Building a superpotential for the Hellmann pseudopotential, one function at a time

In the continuum in three dimensions, H = −½∇² + V(r) in atomic units, with V(r) = −1/r + 2e^(−0.1r)/r. Bound the lowest level E with ℓ = 0 and with ℓ = 1 by factorizing H. Errors are relative to the binding energy.

Bounds are rounded outwards (lower ones down, upper ones up). Errors come from the printed numbers, unless stated otherwise.

For ℓ = 0 and any φ(r), let A = d/dr − 1/r + φ. On reduced radial functions H = ½A†A + L, where L = V + ½(φ′ + 2φ/r − φ²), so E ≥ inf L (Barta), as A†A ≥ 0. If the solution of Au = 0 has a finite norm and energy, it gives the upper bound ⟨L⟩. Maximizing inf L is a convex problem. Of 26 candidate terms, each step adds the one that does best and can be rounded and proved in interval arithmetic, with near ties going to the shorter formula. A few of the others, picked by rank, are compared with it, using unrounded and uncertified optima. The tables give each step's bounds, L at a few radii, and the time to round and prove the lower bound. Errors are measured from the middle of the node count's interval.

1. Alone, r/√(2500 + r²) leaves an error of 12%. Using r/(2500 + r²) instead would make it 1.1 times as large, and using r e^(−0.0004r²) instead would make it 1.1 times as large. With φ = 0.2r/√(2500 + r²), L = −1/r + 2e^(−0.1r)/r + 0.3/√(2500 + r²) − 0.02r²/(2500 + r²) − 0.1r²/(2500 + r²)^(3/2) ≥ −0.0341, tightest at r ≈ 18. Here u = r exp(−0.2√(2500 + r²)).
2. Adding r e^(−0.2r) removes 92% of the error. That gain would be 79% as large with e^(−0.1r), 41% with 1/(5 + r) and 1.6% with 1/√r. With φ = 0.23r/√(2500 + r²) − 0.099r e^(−0.2r), L = −1/r + 2e^(−0.1r)/r − 0.1485e^(−0.2r) + 0.0099r e^(−0.2r) − 0.0049005r²e^(−0.4r) + 0.345/√(2500 + r²) + 0.02277r²e^(−0.2r)/√(2500 + r²) − 0.02645r²/(2500 + r²) − 0.115r²/(2500 + r²)^(3/2) ≥ −0.03075, tightest at r ≈ 23. Here u = r exp(−0.23√(2500 + r²) − 2.475e^(−0.2r) − 0.495r e^(−0.2r)).
3. Adding r e^(−0.04r²) removes 36% of the error. That gain would be 67% as large with e^(−0.1r), 35% with r/(25 + r²) and 9.3% with 1/√r. With φ = 0.23r/√(2500 + r²) − 0.1035r e^(−0.2r) − 0.045r e^(−0.04r²), φ′ = 575/(2500 + r²)^(3/2) + 0.0207(r − 5)e^(−0.2r) + 0.0018(2r² − 25)e^(−0.04r²) and L ≥ −0.03064, tightest at r ≈ 13 and 24.

A validated node count gives −0.03044194 < E < −0.03044193.
step | lower | error | upper | error | L(8) | L(15) | L(21) | L(29) | L(40) | time
1 | −0.0341 | 12% | −0.0247 | 19% | −0.0073 | −0.0330 | −0.0337 | −0.0310 | −0.0278 | 20 ms
2 | −0.03075 | 1.0% | −0.030386 | 0.18% | −0.02754 | −0.03052 | −0.03070 | −0.03049 | −0.02945 | 30 ms
3 | −0.03064 | 0.65% | −0.0304332 | 0.029% | −0.02944 | −0.03051 | −0.03058 | −0.03043 | −0.02943 | 60 ms

Refitting without one term multiplies the final unrounded error by 36 (r/√(2500 + r²)), 19 (r e^(−0.2r)) and 1.5 (r e^(−0.04r²)). At step 3 the dual optimum (uncertified), the lowest-energy distribution that these terms can't rule out, puts probabilities 0.005, 0.190 and 0.805 at r ≈ 6.13, 12.4 and 24.2. Its ⟨r⟩ ≈ 21.9 and ⟨V⟩ ≈ −0.0337 compare with the true 22.0 and −0.0336.

For ℓ = 1, L = V + ½(φ′ + 4φ/r − φ²).

1. Alone, r e^(−0.0001r²) leaves an error of 5.9%. Using r e^(−0.01r) instead would make it 1.1 times as large, and using r/√(2500 + r²) instead would make it 1.1 times as large. With φ = 0.0047r e^(−0.0001r²), L = −1/r + 0.01175e^(−0.0001r²) − 0.00000047r²e^(−0.0001r²) − 0.000011045r²e^(−0.0002r²) + 2e^(−0.1r)/r ≥ −0.0295, tightest at r ≈ 20.
2. Adding r e^(−0.2r) removes 49% of the error. That gain would be 96% as large with e^(−0.2r). With φ = 0.00465r e^(−0.0001r²) − 0.05r e^(−0.2r), L = −1/r + 0.011625e^(−0.0001r²) − 0.000000465r²e^(−0.0001r²) − 0.00001081125r²e^(−0.0002r²) + 2e^(−0.1r)/r − 0.125e^(−0.2r) + 0.005r e^(−0.2r) + 0.0002325r²e^(−0.0001r(2000 + r)) − 0.00125r²e^(−0.4r) ≥ −0.02869, tightest at r ≈ 16 and 64.
3. Adding r e^(−0.0004r²) removes 92% of the error. That gain would be 99.7% as large with r/(2500 + r²). With φ = 0.0038r e^(−0.0001r²) − 0.063r e^(−0.2r) + 0.001525r e^(−0.0004r²), φ′ = 0.00000076(5000 − r²)e^(−0.0001r²) + 0.0126(r − 5)e^(−0.2r) + 0.00000122(1250 − r²)e^(−0.0004r²) and L ≥ −0.027929, tightest at r ≈ 15 and 27.

A validated node count gives −0.0278614 < E < −0.0278613.
step | lower | error | upper | error | L(9) | L(17) | L(23) | L(31) | L(50) | time
1 | −0.0295 | 5.9% | u ∉ L² | – | −0.0100 | −0.0291 | −0.0291 | −0.0278 | −0.0282 | 10 ms
2 | −0.02869 | 3.0% | u ∉ L² | – | −0.02303 | −0.02868 | −0.02811 | −0.02730 | −0.02795 | 30 ms
3 | −0.027929 | 0.24% | u ∉ L² | – | −0.02547 | −0.027907 | −0.027920 | −0.027924 | −0.027690 | 50 ms

At step 3 the dual optimum (uncertified), the lowest-energy distribution that these terms can't rule out, puts probabilities 0.32, 0.58 and 0.10 at r ≈ 14.8, 26.3 and 38.7. Its ⟨r⟩ ≈ 23.9 and ⟨V⟩ ≈ −0.0331 compare with the true 24.0 and −0.0331.